Three spin-½ fermions on a ring with two barriers

Three spin-½ fermions (ħ = m = 1) move in the continuum on a ring of circumference 10, with −5 ≤ x ≤ 5, in the potential v(x) = χ[−3, −2] + 0.2χ[2.25, 2.75], where χ is 1 on its interval and 0 elsewhere. They have the Gaussian repulsion w(r) = 4 exp(−4r²) along the chord r = (10/π)|sin(πΔx/10)|. E is the lowest doublet without flux. What does a flux Φ of half a quantum do?

Bounds, including those on one-particle levels, are rounded outwards (lower ones down, upper ones up). Gaps come from the printed numbers.

The lowest one-particle levels are:
Φ | orbital | free wavenumber | energy to first order in v | certified at least
0 | 1 | 0 | 0 + 0.110 | 0.054
0 | 2, 3 | ±(1/5)π | 0.197 + 0.110 ± 0.103 | 0.203, 0.365
0 | 4, 5 | ±(2/5)π | 0.790 + 0.110 ± 0.085 | 0.811, 0.996
½ | 1, 2 | ±(1/10)π | 0.049 + 0.110 ± 0.088 | 0.069, 0.154
½ | 3, 4 | ±(3/10)π | 0.444 + 0.110 ± 0.076 | 0.476, 0.622
Dropping w gives E ≥ 2 × 0.054 + 0.203 = 0.311.

A preliminary trial state gives E ≤ 0.67. Bazley's inequality w ≥ P[P(w + c)⁻¹P]⁻¹P − c holds for any projection P and shift c > 0. If P keeps the orbital products with energy under the cutoff 0.67 + 3c, all others stay at or above 0.67, and a finite matrix gives the bound. Projected singly, the pairs in the orbitals (1,1,2), even or odd under exchange, would trade means for harmonic means:
pair | number | ⟨w⟩ | 1/⟨1/(w + 0.05)⟩ − 0.05
(1,1) even | 1 | 0.442 | 0.017
(1,2) odd | 1.5 | 0.389 − 0.381 ≈ 0.008 | 0.001
(1,2) even | 0.5 | 0.389 + 0.381 ≈ 0.770 | 0.038
First order is about 0.311 + 0.442 + 1.5 × 0.008 + 0.5 × 0.770 ≈ 1.150. The cutoff 0.82 keeps seven doublets and gives 0.356. The best trial state's main configurations in the first eight orbitals have these uncertified weights.
orbitals | energy | in that matrix's lowest state | in the best trial state
(1,1,2) | 2 × 0.054 + 0.203 = 0.311 | 0.9991 | 0.7230
(2,3,3) | 0.203 + 2 × 0.365 = 0.933 | left out | 0.0919
(1,2,3) | 0.054 + 0.203 + 0.365 = 0.622 | 0.0009 | 0.0542
(1,2,5) | 0.054 + 0.203 + 0.996 = 1.253 | left out | 0.0395
(1,3,4) | 0.054 + 0.365 + 0.811 = 1.230 | left out | 0.0389
(1,1,4) | 2 × 0.054 + 0.811 = 0.919 | left out | 0.0164
(2,4,4) | 0.203 + 2 × 0.811 = 1.825 | left out | 0.0097
all others | – | under 0.0005 | 0.0264

Rayleigh–Ritz gives upper bounds, and gaps are relative to w's effect, 0.345.
c | cutoff | states | lower | upper | gap | time
0.05 | 0.82 | 7 | 0.35 | 0.89 | 157% | 20 ms
0.2 | 1.27 | 17 | 0.46 | 0.73 | 78% | 20 ms
0.7 | 2.77 | 59 | 0.57 | 0.69 | 35% | 30 ms
1.5 | 5.17 | 161 | 0.630 | 0.666 | 10% | 40 ms
3 | 9.67 | 450 | 0.6505 | 0.6576 | 2.1% | 0.10 s
7 | 21.67 | 1570 | 0.65527 | 0.65567 | 0.12% | 1.4 s
At the fixed cutoff 9.67, c = 0.15 gives 0.6092, c = 1.5 gives 0.6456, c = 3 gives 0.6505 and c = 3.3 gives only the omitted states' 9.67 − 3 × 3.3 = −0.23. Altogether 0.65527 ≤ E ≤ 0.65567.

The same method encloses the other states.
state | bound without w | main orbitals and weight | lower | upper | minus E
lowest quartet at Φ = 0 | 0.622 | (1,2,3), over 99% | 0.66820 | 0.66840 | [0.01253, 0.01313]
lowest doublet at Φ = ½ | 0.292 | (1,1,2), 71% | 0.62603 | 0.62646 | [−0.02964, −0.02881]
lowest quartet at Φ = ½ | 0.699 | (1,2,3), over 99% | 0.74358 | 0.74377 | [0.08791, 0.08850]
The flux lowers the ground state by between 0.02881 and 0.02964. The ground state is a doublet at both fluxes.

Other repulsions give:
w | ground state at Φ = 0 | at Φ = ½ | shift
0.4 exp(−4r²) | doublet [0.38705, 0.38783] | doublet [0.36745, 0.36824] | [−0.02038, −0.01881]
exp(−4r²) | doublet [0.4712, 0.4743] | doublet [0.4500, 0.4531] | [−0.0243, −0.0181]
2 exp(−4r²) | doublet [0.5610, 0.5668] | doublet [0.5367, 0.5423] | [−0.0301, −0.0187]
6 exp(−4r²) | quartet [0.6840, 0.6852] | doublet [0.6628, 0.6700] | [−0.0224, −0.0140]